The ground-state spin of Fe₆ as a sulfide-bridged octahedron

All 6 sites are Fe³⁺ (s = 5/2). H = Σ J Sᵢ·Sⱼ over 12 bonds (model values, cm⁻¹):
J = 200 on 1–2, 1–3, 1–5, 1–6, 2–3, 2–4, 2–6, 3–4, 3–5, 4–5, 4–6, 5–6
Without diagonalizing, which total spin from 0 to 15 has the least energy E(S)? M is the total Sᶻ.

Bounds are rounded outwards (lower ones down, upper ones up) unless marked “about”. Differences and the percentage come from the printed bounds.

Lieb–Mattis fails on the loop 1–2–3–1, with its 3 antiferromagnetic bonds. A best collinear state turns 2, 5 down and frustrates 1–3, 1–6, 3–4, 4–6, for an energy −15000 + 2×5000 = −5000 and |M| = 5. Others tie with it at |M| = 0.

S(A) sums the spins on the sites A, and a ⊗ b → c gives the sizes of two spins and of their sum. In a coupled state Sᵢ acts as gᵢS(A) (projection theorem), with g = 1 at first. Joining A to B adds the energy K times the product S(A)·S(B), where K = Σ J gᵢgⱼ over the bonds between them:
  Align S(1,4) to 5: g = 1/2.
  Align S(2,5) to 5: g = 1/2.
  Align S(3,6) to 5: g = 1/2.
  S(1,4) with S(2,5), 5 ⊗ 5 → 5: product (30 − 30 − 30)/2 = −15, K = 4×200×(1/2)×(1/2) = 200, energy −3000; g scales by 1/2 and 1/2.
  S(1,2,4,5) with S(3,6), 5 ⊗ 5 → 0: product (0 − 30 − 30)/2 = −30, K = 8×200×(1/4)×(1/2) = 200, energy −6000.
So min E ≤ −3000 − 6000 = −9000, with S = 0. DMRG finds nothing lower, which leaves E(0) ≤ −9000. Any sector with a lower bound above that is out.

Split H − 1000M into solvable pieces and their symmetry images, whose minima add up to a lower bound. M′ is a piece's own M:
  50 S(1,2,3)² − 250M′ is least at spin 3/2: 50×3.75 − 250×(3/2) = −187.5 [8 images]
Bonds in several pieces get their full J: 2×100 = 200 on 1–2 (and bonds equivalent by symmetry). The pieces' fields total 4×250 = 1000 on every site. Subtract the squares' s(s+1) terms, 10500. The sum is −8×187.5 − 10500 = −12000, so at M = S, E(S) ≥ −12000 + 1000S. That reaches −9000 at S = 3, and excludes S ≥ 4.

A moment bound minimizes ⟨H⟩ requiring only ⟨O†O⟩ ≥ 0 for spin polynomials O of a given degree (at degree 3, scalars and vectors on connected sites), and that S² acts as S(S+1) in the moments used. Optimality adds two facts about a sector's lowest state: ⟨[H, Sᵢ·Sⱼ×Sₖ]⟩ = 0, and ⟨[O, [H, O]]⟩ ≥ 0 for O = Σ c Sᵢ·Sⱼ. Certified bounds on E(S) (costs are for S = 0), with a dash where one wasn't run:
S | multiplets | degree 1 (2 moments, <0.1 s) ≥ | degree 2 (11, <0.1 s) ≥ | + optimality (11, <0.1 s) ≥ | + degree 3 (41, 0.8 s) ≥ | trial ≤
0 | 111 | −10500.1 | −9000.1 | −9000.1 | −9000.1 | −9000.0
1 | 315 | −10300.1 | −8800.1 | −8800.1 | −8800.1 | −8799.9
2 | 475 | −9900.1 | −8400.1 | – | – | –
3 | 575 | −9300.1 | −7800.1 | – | – | –
The spins not listed are already excluded.

Degree 1 removes none; degree 2 removes S = 1, 2 and 3. E(0) is enclosed to 0.1 cm⁻¹ (0.0011% of 9000). So the ground state has S = 0. The lowest level of another spin lies between −8800.1 + 9000 = 199.9 and −8799.9 + 9000.1 = 200.2 cm⁻¹ higher. In H − hM, no higher spin crosses before h = 199.9 cm⁻¹, about 214 T at g = 2 (0.9337 cm⁻¹ per tesla).

Uncertified, symmetrized ⟨Sᵢ·Sⱼ⟩ at S = 0 in the last relaxation (trial state in brackets), for one bond of each symmetry class: −3.75 (−3.75) on 1–2.